Bounds on ground-state correlations in the Hubbard model on the staggered dimer ladder at n = 1

Spin-½ electrons move on an infinite one-dimensional lattice with sites A, B, C and D in each cell. Each cell's bonds, with the far end's cell offset in brackets, are of three types:
  α (strong legs): A–B, D–C(1), with t = 1
  β (weak legs): C–D, B–A(1), with t = 0.7
  γ (rungs): A–C, B–D, with t = 0.25
Each site has three bonds.

  H = −Σ_bonds t T_ij + Σ_sites (U/2) q_i²,

with T_ij = Σ_σ (c†_iσ c_jσ + h.c.) and q_i = n_i − 1. Here U = 4. There is n = 1 electron per site, and e is the ground-state energy per site. What can be proved about ⟨q(A0)²⟩ and ⟨T(A0,B0)⟩ and about other local means, in any ground state averaged over the translations and point symmetries of H? Sites are named by position, so B1 is site B of cell 1.

Bounds and proved ranges are rounded outwards (lower ends down, upper ends up). Percentages and ratios come from the printed numbers.

Averaging also over spin rotations and the particle–hole symmetry changes none of the means bounded here. The state's expectation values (moments) have the given density, and obey four more kinds of constraint. Minimizing and maximizing a mean over all symmetric moments that do so is a semidefinite program, whose dual certifies the range.

Positivity: ⟨O†O⟩ ≥ 0 for every O on one bond, and for all linear combinations of the following. Operators are taken from windows: those of radius 0 to 3, counted in bonds, around the site A0 hold 1, 4, 8 and 12 sites. The largest supplies c_i; b_i. That of radius 2 supplies S_i; {n_i, n_i²}; c_i c_i; c†_i c_j; c_i c_j; q_i c_j; S_i c_j; c†_i c_j c_j; S_i S_j. Here a pair i, j is a bond; b_iσ = (2n_i,−σ − 1)c_iσ; S is the spin. Adjoints and all spin components are included. Positivity is also imposed for all O on the sites A0 B0 C0 D0. These involve 810 moments and give e ≥ −0.5111.

Energy: a ground state lies below every trial state. Uncorrelated sites, filled at random so as to minimize just the on-site terms, have energy 0. A Hartree–Fock state (local spins up to 0.41, hardly any net spin) gives e ≤ −0.3685. Matrix-product states of bond dimension 16, 40 and 100 give e ≤ −0.4709, −0.4869 and −0.4884. So the moments' energy is held below −0.4884.

Stationarity: ⟨[H, O]⟩ = 0 for every number-conserving O. A search among O of low degree gave 24 independent equations with no new moments, raising the bound to −0.5089. Examples follow. We write P_ij = c†_i↑ c†_i↓ c_j↓ c_j↑ + h.c., X_ij = Σ_σ (c†_iσ c_jσ + h.c.)(n_i,−σ − ½), Y_ij = Σ_σ (c†_iσ c_jσ + h.c.)(n_i,−σ − n_j,−σ)², S_ij = ½ c†_i σ c_j + h.c. (σ being the Pauli matrices) and R_kij = c†_k↑ c†_k↓ (c_i↓ c_j↑ + c_j↓ c_i↑) + h.c.
O = Σ_σ (n_i,−σ − ½) c†_iσ c_jσ − h.c., with i = B0, j = A0, gives after merging equivalent terms
  −1 + 2⟨q(A0)²⟩ − ⟨q(A0) q(B0)⟩ + 4⟨S(A0)·S(B0)⟩ + 2⟨P(A0,B0)⟩ + 2⟨Y(A0,B0)⟩ + 0.25⟨X(A0,D0)⟩ + 0.7⟨X(A0,A1)⟩ − 0.125⟨q(B0) T(A0,D0)⟩ + 0.5⟨S(B0)·S(A0,D0)⟩ + 0.25⟨R(B0,A0,D0)⟩ − 0.35⟨q(B0) T(A0,A1)⟩ + 1.4⟨S(B0)·S(A0,A1)⟩ + 0.7⟨R(B0,A0,A1)⟩ = 0.
From the best trial state's unrounded means these terms are about −1.00, 0.35, 0.14, −2.28, 0.27, 2.58, −0.0003, −0.004, 0.004, −0.02, 0.01, 0.04, −0.18 and 0.09, which cancel to two decimals. Without stationarity, the moments found at the lowest and highest ⟨q(A0)²⟩ make it −0.84 and 0.73.
O = Σ_σ (n_i,−σ − ½) c†_iσ c_jσ − h.c., with i = D0, j = C0, gives after merging equivalent terms
  −0.7 + 1.4⟨q(A0)²⟩ + 0.25⟨X(D0,A0)⟩ − 0.7⟨q(C0) q(D0)⟩ + 2.8⟨S(C0)·S(D0)⟩ + 1.4⟨P(C0,D0)⟩ + 2⟨Y(C0,D0)⟩ + ⟨X(C0,C1)⟩ − 0.125⟨q(D0) T(B0,C0)⟩ + 0.5⟨S(D0)·S(B0,C0)⟩ + 0.25⟨R(D0,B0,C0)⟩ − 0.5⟨q(D0) T(C0,C1)⟩ + 2⟨S(D0)·S(C0,C1)⟩ + ⟨R(D0,C0,C1)⟩ = 0.
From the best trial state's unrounded means these terms are about −0.70, 0.24, 0.01, 0.02, −0.22, 0.03, 0.62, 0.07, 0.001, −0.004, 0.002, 0.06, −0.25 and 0.12, which cancel to two decimals. Without stationarity, the moments found at the lowest and highest ⟨q(A0)²⟩ make it −0.34 and 0.29.
O = Σ_σ (n_i,−σ − ½) c†_iσ c_jσ − h.c., with i = C1, j = A1, gives after merging equivalent terms
  −0.25 + 0.5⟨q(A1)²⟩ − 0.25⟨q(A1) q(C1)⟩ + ⟨S(A1)·S(C1)⟩ + 0.5⟨P(A1,C1)⟩ + 2⟨Y(A1,C1)⟩ + 0.7⟨X(A1,D1)⟩ + ⟨X(D1,A1)⟩ − 0.35⟨q(C1) T(A1,D1)⟩ + 1.4⟨S(C1)·S(A1,D1)⟩ + 0.7⟨R(C1,A1,D1)⟩ − 0.5⟨q(C1) T(D0,A1)⟩ + 2⟨S(C1)·S(D0,A1)⟩ + ⟨R(C1,D0,A1)⟩ = 0.
From the best trial state's unrounded means these terms are about −0.25000, 0.08747, 0.00050, −0.01188, 0.00100, 0.15396, −0.00078, 0.02917, 0.00349, −0.01151, 0.00699, 0.01778, −0.06170 and 0.03555, with sum 0.00004. Without stationarity, the moments found at the lowest and highest ⟨q(A0)²⟩ make it −0.07 and 0.10.

Stability: the state is a ground state of H − μN for some chemical potential μ, so ⟨O†[H − μN, O]⟩ ≥ 0. This is imposed for linear combinations of one-site operators from the window of radius 2. Particle–hole symmetry allows μ = 0, so they may add or remove particles. For Hermitian O it is the sum rule ⟨[O, [H, O]]⟩ ≥ 0:
  O = q(A1) gives ⟨T(A1,B1)⟩ + 0.25⟨T(A1,C1)⟩ + 0.7⟨T(B0,A1)⟩ ≥ 0.

The table has the proved ranges as constraints are added, and then as some are weakened again.
constraints | ⟨q(A0)²⟩ | ⟨T(A0,B0)⟩ | seconds
single bonds and energy | 0.018 to 0.672 | 0.218 to 2.000 | <0.1
positivity and energy | 0.116 to 0.252 | 0.937 to 1.534 | 3
+ stationarity | 0.157 to 0.215 | 1.048 to 1.403 | 3
+ stability | 0.157 to 0.215 | 1.048 to 1.403 | 3
all four, with the mean-field ceiling −0.3685 | 0.107 to 0.291 | 0.471 to 1.421 | 4
no energy ceiling | 0.000 to 0.303 | −0.037 to 1.421 | 3
no energy ceiling and no stability | 0.000 to 1.000 | −1.423 to 1.423 | 3
For ⟨q(A0)²⟩, stationarity narrows the range by 57%. With no ceiling it is 5.2 times as wide, and there stability cuts 70% of the range. For ⟨T(A0,B0)⟩, stationarity narrows the range by 41%. With no ceiling it is 4.1 times as wide, and there stability cuts 49% of the range.

With all constraints, the proved ranges are these, beside uncertified values.
mean | bonds apart | proved range | best trial state | mean field
⟨q(A0)²⟩ | 0 | 0.157 to 0.215 | 0.175 | 0.166
⟨T(A0,B0)⟩ | 1 | 1.048 to 1.403 | 1.352 | 0.931
⟨T(C0,D0)⟩ | 1 | 0.348 to 0.856 | 0.424 | 0.606
⟨T(A0,C0)⟩ | 1 | −0.036 to 0.336 | 0.110 | 0.180
⟨S(C0)·S(D0)⟩ | 1 | −0.359 to 0.002 | −0.079 | −0.202
⟨S(A0)·S(C0)⟩ | 1 | −0.241 to 0.139 | −0.012 | −0.170
⟨S(A0)·S(B0)⟩ | 1 | −0.598 to −0.357 | −0.569 | −0.248
⟨S(A0)·S(D0)⟩ | 2 | −0.197 to 0.173 | 0.012 | 0.167
⟨S(A0)·S(A1)⟩ | 2 | −0.102 to 0.217 | 0.058 | 0.168
⟨q(C0) q(D0)⟩ | 1 | −0.070 to 0.001 | −0.023 | −0.046
⟨q(A0) q(C0)⟩ | 1 | −0.046 to 0.041 | −0.002 | −0.004
⟨q(A0) q(B0)⟩ | 1 | −0.148 to −0.093 | −0.135 | −0.108
⟨q(A0) q(A1)⟩ | 2 | −0.047 to 0.037 | −0.004 | −0.002
⟨P(A0,C0)⟩ | 1 | −0.031 to 0.037 | 0.002 | 0.004
⟨P(C0,D0)⟩ | 1 | 0.004 to 0.062 | 0.023 | 0.046
⟨P(A0,B0)⟩ | 1 | 0.095 to 0.146 | 0.135 | 0.108

The sign of the spin correlation is antiferromagnetic for ⟨S(A0)·S(B0)⟩, and left open for ⟨S(C0)·S(D0)⟩, ⟨S(A0)·S(C0)⟩, ⟨S(A0)·S(D0)⟩ and ⟨S(A0)·S(A1)⟩. The ranges prove, for instance, ⟨T(A0,B0)⟩ > ⟨T(C0,D0)⟩, ⟨S(A0)·S(C0)⟩ > ⟨S(A0)·S(B0)⟩, ⟨q(C0) q(D0)⟩ > ⟨q(A0) q(B0)⟩ and ⟨q(A0) q(C0)⟩ > ⟨q(A0) q(B0)⟩. They exclude the mean-field value of ⟨T(A0,B0)⟩ and ⟨S(A0)·S(B0)⟩. The energy itself is known to 4.2% of the 0.4884 gained over the uncorrelated sites: −0.5089 ≤ e ≤ −0.4884.